Spectral gap of a quantum graph with seven vertices and 15 wires

The wires are AB, AC, BD, CD, CE, DF, EF, EG of length 1; AF, BC, BG, CF, CG, DE, FG of length 2. The Hamiltonian is −d²/dx², with ψ continuous and outgoing slopes that add up to zero at each vertex, so λ₁ = 0. Bound the gap λ₂. Does an extra wire raise it or lower it?

Bounds are rounded outwards (lower ones down, upper ones up). Percentages and ratios come from the printed bounds.

No single cut disconnects the graph, so rearrangement compares it with a ring of the same length 22: λ₂ ≥ π²/121 ≥ 0.0815.

From above, take ψ linear on each wire, with A = −12, B = −11, C = −3, D = −3, E = 7, F = 4, G = 12.

wire | ℓ | ∫ψ′² | ∫ψ | ∫ψ²
AB | 1 | 1 | −23/2 | 397/3
AC | 1 | 81 | −15/2 | 63
AF | 2 | 128 | −8 | 224/3
BC | 2 | 32 | −14 | 326/3
BD | 1 | 64 | −7 | 163/3
BG | 2 | 529/2 | 1 | 266/3
CD | 1 | 0 | −3 | 9
CE | 1 | 100 | 2 | 37/3
CF | 2 | 49/2 | 1 | 26/3
CG | 2 | 225/2 | 9 | 78
DE | 2 | 50 | 4 | 74/3
DF | 1 | 49 | 1/2 | 13/3
EF | 1 | 9 | 11/2 | 31
EG | 1 | 25 | 19/2 | 277/3
FG | 2 | 32 | 16 | 416/3
all | 22 | 1945/2 | −5/2 | 2762/3

With its mean removed, λ₂ ≤ (1945/2)/(2762/3 − (−5/2)²/22) = 256740/242981 ≤ 1.057.

On all such functions, ∫ψ′² − 1.05∫ψ² has the diagonal (1.1, 0.9, 1.35, 1.75, 1.75, 0.7, 0.05) and the off-diagonals −1.175 for ℓ = 1 and −0.85 for ℓ = 2. Of its pivots 1.10, −0.355, 12.6, 2.97, 1.61, 0.893, 0.038, one is negative, so these functions' gap exceeds 1.05. The rest of a general ψ vanishes at the vertices, adds its energy without a cross term, and costs at least π²/4. By Cauchy–Schwarz, 1/λ₂ ≤ 1/1.05 + 4/π², so λ₂ ≥ 0.7365. Dividing the wires into equal elements, the same two arguments give:

length | nodes | lower | upper | width/upper | time
1 | 14 | 0.863 | 0.946 | 8.8% | 2 ms
1/2 | 36 | 0.876 | 0.896 | 2.2% | 3 ms
1/4 | 80 | 0.8788 | 0.8838 | 0.57% | 5 ms
1/8 | 168 | 0.8795 | 0.8808 | 0.15% | 20 ms

On a wire of length ℓ, a solution of energy k² is fixed by its end values, which allows an exact count. The number of levels below k² is Σ⌊kℓ/π⌋ plus the number of negative Gaussian pivots of the vertex matrix with diagonal Σ cot kℓ and off-diagonals −1/sin kℓ.

Here every kℓ is below π, so only the pivots count.

k | pivots, A to G | count
0.93793 | 1.15, −0.498, 11.3, 3.03, 1.66, 0.758, 0.00014 | 1
0.93794 | 1.15, −0.498, 11.3, 3.03, 1.66, 0.758, −2.4×10⁻⁵ | 2

The count alone gives 0.879712 ≤ λ₂ ≤ 0.879732, and its lower bound is 11 times the first one.

An extra wire adds both a connection and some length. The same count is repeated for four of the 21 pairs of vertices, starting where the trial ψ differs most.

added | ℓ | trial ψ at its vertices | new λ₂ ≥ | new λ₂ ≤ | change of midpoint
AG | 1 | −12, 12 | 0.94934 | 0.94935 | +7.9%
AG | 3 | −12, 12 | 0.72764 | 0.72765 | −17%
AG | 8 | −12, 12 | 0.17412 | 0.17413 | −80%
CG | 1 | −3, 12 | 0.93448 | 0.93449 | +6.2%
CG | 3 | −3, 12 | 0.73499 | 0.73500 | −16%
CG | 8 | −3, 12 | 0.17971 | 0.17972 | −80%
BC | 1 | −11, −3 | 0.86487 | 0.86489 | −1.7%
BC | 3 | −11, −3 | 0.68402 | 0.68403 | −22%
BC | 8 | −11, −3 | 0.17809 | 0.17810 | −80%
EF | 1 | 7, 4 | 0.85665 | 0.85666 | −2.6%
EF | 3 | 7, 4 | 0.67243 | 0.67244 | −24%
EF | 8 | 7, 4 | 0.17503 | 0.17504 | −80%

Among these, the largest rise is 7.9%, for AG of length 1, and the largest fall is 80%, for AG of length 8.